Casimir bounds for Fe₉ as a ring of 3 diamonds

All 9 sites are Fe³⁺ (s = 5/2). H = Σ J Sᵢ·Sⱼ over 15 bonds (model values, cm⁻¹):
J = 40 on 1–2, 1–3, 1–8, 1–9, 2–4, 3–4, 4–5, 4–6, 5–7, 6–7, 7–8, 7–9
J = 10 on 2–3, 5–6, 8–9
Bound E₀, the lowest of its 1.0×10⁷ energies, by splitting H into solvable pieces.

Bounds are rounded outwards (lower ones down, upper ones up). Gaps, the slack and its shares come from the printed numbers.

If H is a sum of pieces, E₀ is at least the sum of their lowest eigenvalues. S(A) sums the spins on the sites A, so S(A)² = Σ s(s+1) + 2Σ Sᵢ·Sⱼ. Two such spins of sizes a and b, coupled to c (written a ⊗ b → c), have S(A)·S(B) = [c(c+1) − a(a+1) − b(b+1)]/2. Images are under the 48 symmetries generated by (8 9), (5 6), (2 3), (2 8)(3 9)(4 7) and (1 4)(5 8)(6 9).

Minimizing each bond, E₀ ≥ −12×40×(5/2)×(5/2 + 1) − 3×10×(5/2)×(5/2 + 1) = −4462.5. That would need S₁·S(2,3,8,9) = −4×8.75 = −35, below its minimum −27.5.

A star is a site with some of its neighbours. A linear program shares the couplings among stars:
  35 S₁·S(2,3,8,9) ≥ −35×(5/2)×(10 + 1) = −962.5; likewise S₄·S(2,3,5,6) and S₇·S(5,6,8,9)
  5 S₂·S(1,3,4) ≥ −5×(5/2)×(15/2 + 1) = −106.25; likewise S₃·S(1,2,4), S₅·S(4,6,7), S₆·S(4,5,7), S₈·S(1,7,9) and S₉·S(1,7,8)
Pairs in several pieces get their full J: 35 + 5 = 40 on 1–2; 2×5 = 10 on 2–3 (and pairs equivalent by symmetry). So E₀ ≥ −3×962.5 − 6×106.25 = −3525. No weights do better: ⟨Sᵢ·Sⱼ⟩ = −6.875 on 1–2, 1–3, 1–8, 1–9, 2–4, 3–4, 4–5, 4–6, 5–7, 6–7, 7–8, 7–9; −7.5 on 2–3, 5–6, 8–9 obeys all such inequalities at this energy. But it makes S(1,2,3)² = 26.25 + 2×(−2×6.875 − 7.5) = −16.25, below its minimum 0.75.

Adding triangles:
  35 S₁·S(2,3,8,9) ≥ −35×(5/2)×(10 + 1) = −962.5; likewise S₄·S(2,3,5,6) and S₇·S(5,6,8,9)
  2.5 S(1,2,3)² ≥ 2.5×(1/2)×(3/2) = 1.875; likewise S(1,8,9)², S(2,3,4)², S(4,5,6)², S(5,6,7)² and S(7,8,9)²
Pairs in several pieces get their full J: 35 + 5 = 40 on 1–2; 2×5 = 10 on 2–3 (and pairs equivalent by symmetry). Subtract the squares' s(s+1) terms, 45×8.75 = 393.75. So E₀ ≥ −3×962.5 + 6×1.875 − 393.75 = −3270. Bicliques such as S(1,4)·S(2,3) gain nothing.

S(A)², S(B)² and S(A)·S(B) commute, so mixed pieces are solvable too, bonded or not:
  40 S₁·S(2,3,8,9) + 2.5 S(2,3,8,9)² is least at 5/2 ⊗ 10 → 15/2: 40×(−27.5) + 2.5×110 = −825 [3 images]
  −5 S₂·S₅ ≥ −5×(5/2)×(5/2) = −31.25; likewise S₂·S₆, S₂·S₈, S₂·S₉, S₃·S₅, S₃·S₆, S₃·S₈, S₃·S₉, S₅·S₈, S₅·S₉, S₆·S₈ and S₆·S₉
Pairs in several pieces get their full J: 2×5 = 10 on 2–3; 5 − 5 = 0 on 2–5 (and pairs equivalent by symmetry). Subtract the squares' s(s+1) terms, 30×8.75 = 262.5. So E₀ ≥ −3×825 − 12×31.25 − 262.5 = −3112.5.

Any state's mean energy bounds E₀ from above. A collinear state with 2, 3, 5, 6, 8, 9 down frustrates 2–3, 5–6, 8–9 and gives −12×250 + 3×62.5 = −2812.5. In a coupled state Sᵢ acts as gᵢS(A) (projection theorem), with g = 1 at first. Joining A to B adds the energy K times the product S(A)·S(B), where K = Σ J gᵢgⱼ over the bonds between them:
  Align S(1,7) to 5: g = 1/2.
  Align S(2,3,5,6) to 10: g = 1/4, inner bonds 2×10×6.25 = 125.
  Align S(8,9) to 5: g = 1/2, inner bonds 10×6.25 = 62.5.
  S(2,3,5,6) with S₄, 10 ⊗ 5/2 → 15/2: product (63.75 − 110 − 8.75)/2 = −27.5, K = 4×40×(1/4) = 40, energy −1100; g scales by (110 − 27.5)/63.75 = 22/17 and −5/17.
  S(2…6) with S(8,9), 15/2 ⊗ 5 → 25/2: product (168.75 − 63.75 − 30)/2 = 37.5, K = 0, energy 0; g scales by (63.75 + 37.5)/168.75 = 3/5 and 2/5.
  S(1,7) with S(2…6,8,9), 5 ⊗ 25/2 → 15/2: product (63.75 − 30 − 168.75)/2 = −67.5, K = 4×40×(33/170)×(1/2) + 4×40×(1/5)×(1/2) = 536/17, energy −36180/17.
So E₀ ≤ 125 + 62.5 − 1100 − 36180/17 < −3040.7, with S = 15/2.

method | certified E₀ | relative gap to −3085.0
15 bonds | ≥ −4462.5 | 45%
+ 57 stars | ≥ −3525.0 | 14%
+ 6 triangles | ≥ −3270.0 | 6.0%
+ 3 bicliques | ≥ −3270.0 | 6.0%
15 pieces as above | ≥ −3112.5 | 0.89%
SDP, ⟨O†O⟩ ≥ 0 for O linear in the spins (5 moments, <0.1 s) | ≥ −3937.6 | 28%
SDP, O quadratic (52 moments, 0.1 s) | ≥ −3086.5 | 0.049%
collinear | ≤ −2812.5 | 8.8%
coupled | ≤ −3040.7 | 1.4%
matrix-product state (54 multiplets kept, S = 15/2, 3 s) | ≤ −3085.0 | 0

Uncertified ⟨Sᵢ·Sⱼ⟩, averaged over images, in the matrix-product state (coupled state in brackets): −6.82 (−6.73) on 1–2, 6.25 (6.25) on 2–3. The last split's slack, −3085 + 3112.5 = 27.5, divides among its pieces by how far their means in that state (from unrounded correlations) exceed their minima:
piece | mean | minimum | share with images
40 S₁·S(2,3,8,9) + 2.5 S(2,3,8,9)² | −819.08 | −825 | 65%
−5 S₂·S₅ | −30.45 | −31.25 | 35%